Weighted clusters for a compass-type model on the square-kagome lattice, K = (−1, −1, −1)

Spins 1/2 with Pauli matrices σ = (X, Y, Z) sit on the infinite square-kagome lattice (corner-sharing triangles around squares and octagons). Its 2D cell has six sites (A1, A2, B1, B2, C1, C2), and B2(0,1) is B2 shifted by (0,1) cells. Each cell's twelve bonds form three symmetry classes:
class 1, K₁ = −1: x-bonds A1–B1, A1–B2(0,1), A2–B1, A2–B2(1,0) (making chains)
class 2, K₂ = −1: y-bonds A1–C2(0,1), A2–C1(1,0); z-bonds A1–C1, A2–C2 (making chains)
class 3, K₃ = −1: y-bonds B1–C1, B1–C2; z-bonds B2–C1, B2–C2 (making squares)
H = Σ K σᵞᵢσᵞⱼ counts each bond once. Here γ is the bond's own axis. Bound the ground-state energy per site, e.

Bounds are rounded outwards (lower ones down, upper ones up). Gaps and percentages come from the printed numbers.

Let k₁, k₂, k₃ be the means of ⟨σᵞσᵞ⟩ over each class. Then e = −(2/3)k₁ − (2/3)k₂ − (2/3)k₃. A symmetry that permutes the bonds' axes permutes X, Y and Z with them, by a rotation that includes time reversal if the permutation is odd. A site's half of its bonds splits by axis into anticommuting sums, with norms (1, 0.5, 0.5) at A1, (1, 1) at B1 and (1, 1) at C1. Their squares add, so e ≥ −(1/3)√(1² + 0.5² + 0.5²) − (1/3)√(1² + 1²) − (1/3)√(1² + 1²) ≥ −1.3511.

Any state bounds e from above. These repeat a unit along the given cell vectors, perhaps with commuting or disjoint gates on top, so that interval arithmetic can evaluate them on the infinite lattice.
optimized unit | repeated by | e ≤
six unentangled spins | (1,0) (0,1) | −0.9128
six spins with 12 commuting gates exp(−iθSᶻSᶻ), one a bond, in local axes | (1,0) (0,1) | −1.0080
one 12-site cluster | (1,1) (1,−1) | −1.0207
one 12-site cluster joined by two 4-site gates | (1,0) (0,2) | −1.0498

For Anderson's cluster bound, spread one cell's total couplings, −4 for k₁, −4 for k₂ and −4 for k₃, over the matching terms in a cluster, to make an operator W. Averaged over its symmetry copies, ⟨W⟩ = 6e in the ground state, so e ≥ λ/6 for its lowest eigenvalue λ. The weights can be tuned, and other terms added with weights that cancel over equivalent places, since neither changes that average. These are five of 46 clusters tried with tuned weights, each the best trade-off of bound and simplicity in its size range, except III, picked as a weaker contrast:
I, A1 with its four neighbours: A1, B1, B2(0,1), C1, C2(0,1)
II, a triangle with four of its six neighbours: A1, B1, C1, B2, A2(−1,0), B2(0,1), C2(0,1)
III, a class-3 square with its four neighbours: B1, C1, B2, C2, A1, A2, A1(0,−1), A2(−1,0)
IV, C1 with its four neighbours and four further sites: C1, B1, B2, A1, A2(−1,0), B1(−1,0), B2(0,1), C2(−1,0), C2(0,1)
V, C1 with its four neighbours and six further sites: C1, B1, B2, A1, A2(−1,0), B1(−1,0), B2(0,1), C2(−1,0), C2(0,1), A2, A1(0,−1)

The table has certified lower bounds on e, with the number of free weights in brackets. The gap is from a row's best bound to the best trial state's energy, relative to that energy's magnitude, 1.0498.
cluster | sites | bonds by class | equal weights | tuned weights | added pair terms | added four-site terms | gap | seconds
I | 5 | 2+2+2 | −1.1005 | none free | none free | none free | 4.8% | <0.1
II | 7 | 3+3+3 | −1.1137 | −1.0953 (6) | −1.0908 (28) | not run | 3.9% | 0.2
III | 8 | 4+4+4 | −1.1263 | none free | none free | none free | 7.3% | 0.1
IV | 9 | 4+4+4 | −1.0922 | −1.0845 (3) | −1.0845 (14) | not run | 3.3% | 0.3
V | 11 | 6+4+4 | −1.1446 | −1.0806 (4) | −1.0798 (23) | not run | 2.9% | 5
On V, tuned weights close 68% of the gap from −1.1446 and added pair terms 0.84%. The 7 sites of II beat the 8 of III by 0.0355.

Number the sites of V from 1 to 11. Each row's terms share its weight evenly.
for | terms | equal weight | mean in a ground state of that W | tuned weight
k₁ | 2–4, 3–5 | −4/3 | 0.558 | −2.5
k₁ | 2–10, 3–11 | −4/3 | 0.851 | −0.1
k₁ | 4–7, 5–6 | −4/3 | 0.391 | −1.4
k₂ | 1–4, 1–5 | −2 | 0.516 | −2.4
k₂ | 4–9, 5–8 | −2 | 0.444 | −1.6
k₃ | 1–2, 1–3 | −2 | 0.486 | −3
k₃ | 6–8, 7–9 | −2 | 0.787 | −1
Equal weights let k₁ be 0.391 on 4–7 but 0.851 on the equivalent 2–10. Tuning gives these two terms the weights −0.70 and −0.050, and both means become 0.588 in a mixture of the tuned W's lowest states. With these rounded weights, interval Cholesky factorization proves W ≥ −6.4839, so e ≥ −1.0807. The table's −1.0806 comes from a separate certificate, with the weights tuned to seven decimals.

That optimum still tells apart operators that the lattice makes equivalent. Added terms equalize the set below, the best of up to four tried, using one of the 19 further free weights.
added terms | mean beforehand | weight
Y₂Y₅, Z₃Z₄ | 0.399 | 0.08
Y₂Y₁₁, Z₃Z₁₀ | −0.007 | −0.08
The seven earlier weights are now −2.43, −0.21, −1.36, −2.4, −1.6, −3.03, −0.97. With this rounding, W ≥ −6.4784, so e ≥ −1.0798, a gain of 0.0009.

So −1.0798 ≤ e ≤ −1.0498, which is 0.1370 to 0.1670 below the unentangled state's −0.9128. Diagonalizing 12 sites with periods (1,1) (1,−1) gives an uncertified −1.0587.
uncertified mean | optimum of cluster V | best trial state | difference × coefficient in e
k₁ | 0.5891 | 0.6508 | −0.0411
k₂ | 0.4316 | 0.3680 | 0.0424
k₃ | 0.5989 | 0.5560 | 0.0286
The last column adds up to 0.0299, which differs from cluster V's gap of 0.0300 owing to rounding.

Retuning cluster V, without added terms, at other values of K₂ gives these bounds, beside its uncertified means:
K₂ | e ≥ | k₁ | k₂ | k₃
−1.75 | −1.3291 | 0.43 | 0.54 | 0.61
−1.5 | −1.2404 | 0.48 | 0.52 | 0.61
−1.25 | −1.1569 | 0.53 | 0.48 | 0.61
−0.75 | −1.0145 | 0.65 | 0.36 | 0.60
−0.5 | −0.9620 | 0.72 | 0.27 | 0.59
0 | −0.9107 | 0.79 | 0.0001 | 0.58
Used as a trial state at another K₂, the original ground state has energy e + ((2/3)k₂)(K₂ + 1), which can't be below that row's bound. Since e ≤ −1.0498, K₂ = −0.5 gives k₂ ≥ (−0.9620 + 1.0498)/(1/3) ≥ 0.263 and K₂ = −1.75 gives k₂ ≤ (−1.3291 + 1.0498)/(−0.5) ≤ 0.559.